A lower bound worked in full for HCN⁻, (3e, 3o)

The model geometry is Cs, with these bond lengths in Å: C–N 1.21; C–H 1.22. Angle: H–C–N 122°. H is the Coulomb Hamiltonian of 3 electrons in the 3 natural orbitals of a ²A′ CASSCF/cc-pVTZ solution, with 6 inner orbitals (5 a′, 1 a″) kept full.

Orbitals (Cs labels; main atomic weights):
1 (a′): in-plane π(C–N); C 2p 50%, N 2p 32%
2 (a′): mixed; N 2p 47%, H 1s 23%
3 (a′): σ*(C–H); C 2p 44%, H 1s 27%, non-valence 10%

With E_pq = Σ_σ a†_pσ a_qσ, and leaving out the constant energy of the nuclei and inner orbitals, H = Σ h_pq E_pq + ½ Σ (pq|rs)(E_pq E_rs − δ_qr E_ps). The integrals below, rounded to whole millihartrees (mEh), define this finite model, whose lower bounds say nothing about the continuum. Those not related to them by permutation symmetry are zero.
h₁₁ = −1056, h₂₂ = −701, h₃₃ = −422, h₁₂ = −63, h₁₃ = 67, h₂₃ = −74
(11|11) = 455, (22|22) = 395, (33|33) = 455, (11|22) = 399, (11|33) = 439, (22|33) = 394
(12|12) = 100, (13|13) = 85, (23|23) = 96
(11|12) = 22, (11|13) = −39, (11|23) = 46, (12|13) = 28, (12|22) = 40, (12|23) = 84, (12|33) = 7, (13|22) = 14, (13|23) = 4, (13|33) = −34, (22|23) = 53, (23|33) = 27

Enclose its lowest doublet energy E by a trial state and a certificate short enough to check.

Energy bounds are rounded outwards (lower ones down, upper ones up), and floors on eigenvalues and the certificate's constant are rounded down. Gaps come from the printed energies.

The determinant Φ with occupations |210⟩ has E₀ = 2h₁₁ + h₂₂ + (11|11) + 2(11|22) − (12|12) = −1660. These orthogonal functions have its spin:
E₃₂E₂₁Φ, with squared norm 2 and coupling to Φ h₁₃ + (11|13) + (12|23) + (13|22) = 126
E₃₁²Φ/2, with coupling to Φ (13|13) = 85, lies −2h₁₁ + 2h₃₃ − (11|11) + (33|33) − 2(11|22) + 2(22|33) + (12|12) − (23|23) = 1262 above it
E₂₁E₃₁Φ, with coupling to Φ (12|13) = 28
On Φ and these, H − E₀ has the lower triangle [0; 126, 1433; 85, −121, 1262; 28, 24, 6, 923]. The coefficients 1, −0.09, −0.07, −0.03 give E ≤ −1660 − 19.008/1.022 ≤ −1678.59. Full CI, which is numerically exact, gives E ≤ −1682.496, so the correlation energy E₀ − E is 22.496 mEh.

On 3 electrons, H is a sum over pairs of K = (h + h′)/2 + v, where h and h′ act on the pair's two electrons and v is their repulsion. A doublet has on average 1.5 singlet and 1.5 triplet pairs. Each costs at least K's lowest eigenvalue for its spin (the D condition). The normalized pair 11 has 2×(−1056)/2 + 455 = −601.0, and 12 has (−1056 − 701)/2 + 399 ± 100. Here are K's blocks, as rounded lower triangles, each with a floor on its eigenvalues that was proved by exact elimination.
Singlet 11, 12, 13, 22, 23, 33: [−601.0; −13.4, −379.5; −7.8, 37.0, −215.0; 100.0, 12.0, 118.8, −306.0; 39.6, 131.5, −20.5, 22.6, −71.5; 85.0, 5.7, −0.7, 96.0, −14.1, 33.0] ≥ −643.5
Triplet 12, 13, 23: [−579.5; −19.0, −385.0; 36.5, −28.5, −263.5] ≥ −585.0
So E ≥ −1.5×643.5 − 1.5×585.0 ≥ −1842.8, a gap of 713% of the correlation energy.

Holes give the Q condition. The full shell has the Fock elements F₁₁ = −1056 + 455 + 2×399 − 100 + 2×439 − 85 = 890, F₂₂ = −701 + 395 + 2×399 − 100 + 2×394 − 96 = 1084, F₃₃ = −422 + 455 + 2×439 − 85 + 2×394 − 96 = 1518, F₁₂ = 9, F₁₃ = −62 and F₂₃ = 70, and the energy tr(h + F) = 1313. Its 3 holes have −F for h and the same repulsion, and form 1.5 singlet and 1.5 triplet pairs.
Singlet 11, 12, 13, 22, 23, 33: [−435.0; 24.7, −488.0; −11.3, 39.0, −680.0; 100.0, 50.2, 118.8, −689.0; 39.6, 129.0, 6.5, 25.5, −811.0; 85.0, 5.7, −4.2, 96.0, −11.3, −1063.0] ≥ −1095.3
Triplet 12, 13, 23: [−688.0; −17.0, −850.0; 39.0, −1.5, −1003.0] ≥ −1007.8
So E ≥ 1313 − 1.5×1095.3 − 1.5×1007.8 ≥ −1841.7, a gap of 708%.

Subtracting squares first does better. Let γ_pq = ⟨E_pq⟩ and Γ_pq,rs = Σ_στ ⟨a†_pσ a†_qτ a_sτ a_rσ⟩ = Γ_qp,sr = Γ_rs,pq in a real state, so that ⟨H⟩ = Σ h_pq γ_pq + ½ Σ (pr|qs) Γ_pq,rs. ‖B‖² is ⟨B†B⟩ summed over any spin components, P†_pq = a†_p↑a†_q↓ + a†_q↑a†_p↓ (one term if p = q), and σ_pq = a†_p σ a_q with Pauli's matrices.
s₁ = ‖P†₁₂ + 0.21P†₁₁ + 0.19P†₂₃ + 0.03P†₃₃‖² = 2.1172 − 1.0441γ₁₁ − 1.0361γ₂₂ − 0.037γ₃₃ − 0.42γ₁₂ − 0.38γ₁₃ − 0.0114γ₂₃ + 0.02205Γ₁₁,₁₁ + Γ₁₂,₁₂ + Γ₁₂,₂₁ + 0.0361Γ₂₃,₂₃ + 0.0361Γ₂₃,₃₂ + 0.00045Γ₃₃,₃₃ + 0.42Γ₁₁,₁₂ + 0.0798Γ₁₁,₂₃ + 0.0063Γ₁₁,₃₃ + 0.38Γ₁₂,₂₃ + 0.38Γ₁₂,₃₂ + 0.06Γ₁₂,₃₃ + 0.0114Γ₂₃,₃₃
s₂ = ‖P†₁₂ + 0.84P†₂₂ + 0.19P†₂₃‖² = 2.7778 − γ₁₁ − 1.7417γ₂₂ − 0.0361γ₃₃ − 1.68γ₁₂ − 0.38γ₁₃ − 0.3192γ₂₃ + Γ₁₂,₁₂ + Γ₁₂,₂₁ + 0.3528Γ₂₂,₂₂ + 0.0361Γ₂₃,₂₃ + 0.0361Γ₂₃,₃₂ + 1.68Γ₁₂,₂₂ + 0.38Γ₁₂,₂₃ + 0.38Γ₁₂,₃₂ + 0.3192Γ₂₂,₂₃
s₃ = ‖P†₂₂ + 0.44P†₁₁ + 0.04P†₃₃‖² = 1.1952 − 0.1936γ₁₁ − γ₂₂ − 0.0016γ₃₃ + 0.0968Γ₁₁,₁₁ + 0.5Γ₂₂,₂₂ + 0.0008Γ₃₃,₃₃ + 0.44Γ₁₁,₂₂ + 0.0176Γ₁₁,₃₃ + 0.04Γ₂₂,₃₃
s₄ = ‖P†₁₃ + 0.63P†₁₂ + 0.13P†₂₃‖² = 2.8276 − 1.3969γ₁₁ − 0.4138γ₂₂ − 1.0169γ₃₃ − 0.26γ₁₂ − 0.1638γ₁₃ − 1.26γ₂₃ + 0.3969Γ₁₂,₁₂ + 0.3969Γ₁₂,₂₁ + Γ₁₃,₁₃ + Γ₁₃,₃₁ + 0.0169Γ₂₃,₂₃ + 0.0169Γ₂₃,₃₂ + 1.26Γ₁₂,₁₃ + 0.1638Γ₁₂,₂₃ + 1.26Γ₁₂,₃₁ + 0.1638Γ₁₂,₃₂ + 0.26Γ₁₃,₂₃ + 0.26Γ₁₃,₃₂
s₅ = ‖σ₁₃ − 0.11σ₂₂ − 0.08σ₃₁ − 0.04σ₂₁‖² = 0.024γ₁₁ + 0.0363γ₂₂ + 3γ₃₃ + 0.0264γ₁₂ − 0.0032Γ₁₂,₁₂ − 0.0016Γ₁₂,₂₁ − 2.0128Γ₁₃,₁₃ − 1.0064Γ₁₃,₃₁ − 0.0363Γ₂₂,₂₂ + 0.24Γ₁₁,₂₃ + 0.48Γ₁₁,₃₃ − 0.0128Γ₁₂,₁₃ − 0.0264Γ₁₂,₂₂ + 0.4048Γ₁₂,₂₃ − 0.0064Γ₁₂,₃₁ + 0.2024Γ₁₂,₃₂
s₆ = ‖P†₁₃ + 0.16P†₁₁‖² = 2.0256 − 1.0256γ₁₁ − γ₃₃ − 0.32γ₁₃ + 0.0128Γ₁₁,₁₁ + Γ₁₃,₁₃ + Γ₁₃,₃₁ + 0.32Γ₁₁,₁₃

In ⟨H⟩ − 80s₁ − 40.8s₂ − 195.5s₃ − 48.1s₄ − 149s₅ − 91s₆, these coefficients change:
constant: −2.1172×80 − 2.7778×40.8 − 1.1952×195.5 − 2.8276×48.1 − 2.0256×91 ≥ −836.71
γ₁₁: −1056 + 1.0441×80 + 40.8 + 0.1936×195.5 + 1.3969×48.1 − 0.024×149 + 1.0256×91 ≈ −736.88
γ₂₂: −701 + 1.0361×80 + 1.7417×40.8 + 195.5 + 0.4138×48.1 − 0.0363×149 ≈ −337.06
γ₃₃: −422 + 0.037×80 + 0.0361×40.8 + 0.0016×195.5 + 1.0169×48.1 − 3×149 + 91 ≈ −724.34
γ₁₂: −126 + 0.42×80 + 1.68×40.8 + 0.26×48.1 − 0.0264×149 ≈ −15.28
γ₁₃: 134 + 0.38×80 + 0.38×40.8 + 0.1638×48.1 + 0.32×91 ≈ 216.9
γ₂₃: −148 + 0.0114×80 + 0.3192×40.8 + 1.26×48.1 ≈ −73.46
Γ₁₁,₁₁: 227.5 − 0.02205×80 − 0.0968×195.5 − 0.0128×91 ≈ 205.65
Γ₁₂,₁₂: 399 − 80 − 40.8 − 0.3969×48.1 + 0.0032×149 ≈ 259.59
Γ₁₂,₂₁: 100 − 80 − 40.8 − 0.3969×48.1 + 0.0016×149 ≈ −39.65
Γ₁₃,₁₃: 439 − 48.1 + 2.0128×149 − 91 ≈ 599.81
Γ₁₃,₃₁: 85 − 48.1 + 1.0064×149 − 91 ≈ 95.85
Γ₂₂,₂₂: 197.5 − 0.3528×40.8 − 0.5×195.5 + 0.0363×149 ≈ 90.76
Γ₂₃,₂₃: 394 − 0.0361×80 − 0.0361×40.8 − 0.0169×48.1 ≈ 388.83
Γ₂₃,₃₂: 96 − 0.0361×80 − 0.0361×40.8 − 0.0169×48.1 ≈ 90.83
Γ₃₃,₃₃: 227.5 − 0.00045×80 − 0.0008×195.5 ≈ 227.31
Γ₁₁,₁₂: 44 − 0.42×80 = 10.4
Γ₁₁,₁₃: −78 − 0.32×91 = −107.12
Γ₁₁,₂₂: 100 − 0.44×195.5 = 13.98
Γ₁₁,₂₃: 56 − 0.0798×80 − 0.24×149 ≈ 13.86
Γ₁₁,₃₃: 85 − 0.0063×80 − 0.0176×195.5 − 0.48×149 ≈ 9.54
Γ₁₂,₁₃: 92 − 1.26×48.1 + 0.0128×149 ≈ 33.3
Γ₁₂,₂₂: 80 − 1.68×40.8 + 0.0264×149 ≈ 15.39
Γ₁₂,₂₃: 168 − 0.38×80 − 0.38×40.8 − 0.1638×48.1 − 0.4048×149 ≈ 53.9
Γ₁₂,₃₁: 56 − 1.26×48.1 + 0.0064×149 ≈ −3.65
Γ₁₂,₃₂: 28 − 0.38×80 − 0.38×40.8 − 0.1638×48.1 − 0.2024×149 ≈ −55.94
Γ₁₂,₃₃: 8 − 0.06×80 = 3.2
Γ₁₃,₂₃: 14 − 0.26×48.1 ≈ 1.49
Γ₁₃,₃₂: 8 − 0.26×48.1 ≈ −4.51
Γ₂₂,₂₃: 106 − 0.3192×40.8 ≈ 92.98
Γ₂₂,₃₃: 96 − 0.04×195.5 = 88.18
Γ₂₃,₃₃: 54 − 0.0114×80 ≈ 53.09
Sharing each, unrounded, among its equal moments gives new integrals, and a new K.
Singlet 11, 12, 13, 22, 23, 33: [−325.59; 1.95, −317.03; 0.94, −3.54, −34.95; 13.98, 5.48, 118.79, −155.53; 9.80, 53.21, −5.33, 39.77, −51.05; 9.54, 2.26, 28.60, 88.18, 11.57, −269.73] ≥ −327.46
Triplet 12, 13, 23: [−237.73; 0.11, −226.66; 0.70, −0.82, −232.70] ≥ −237.83
So E ≥ −836.71 − 1.5×327.46 − 1.5×237.83 ≥ −1684.65, a gap of 9.6%, and with the short trial state −1684.65 ≤ E ≤ −1678.59.

What each square buys, with the weights optimized afresh each time:
square | E ≥ with those up to it | E ≥ with all but it
s₁ | −1774.7 | −1736.0
s₂ | −1721.8 | −1722.6
s₃ | −1705.8 | −1717.0
s₄ | −1691.8 | −1701.7
s₅ | −1688.2 | −1691.5
s₆ | −1684.7 | −1688.2

A semidefinite program over all squares of aa, a†a† and a†a (DQG) certifies −1683.563 (a gap of 4.7%, in 0.02 s). Adding T1 and T2′, the sums of two squares of cubic operators whose three-electron terms cancel, gives −1682.497 (exact but for rounding).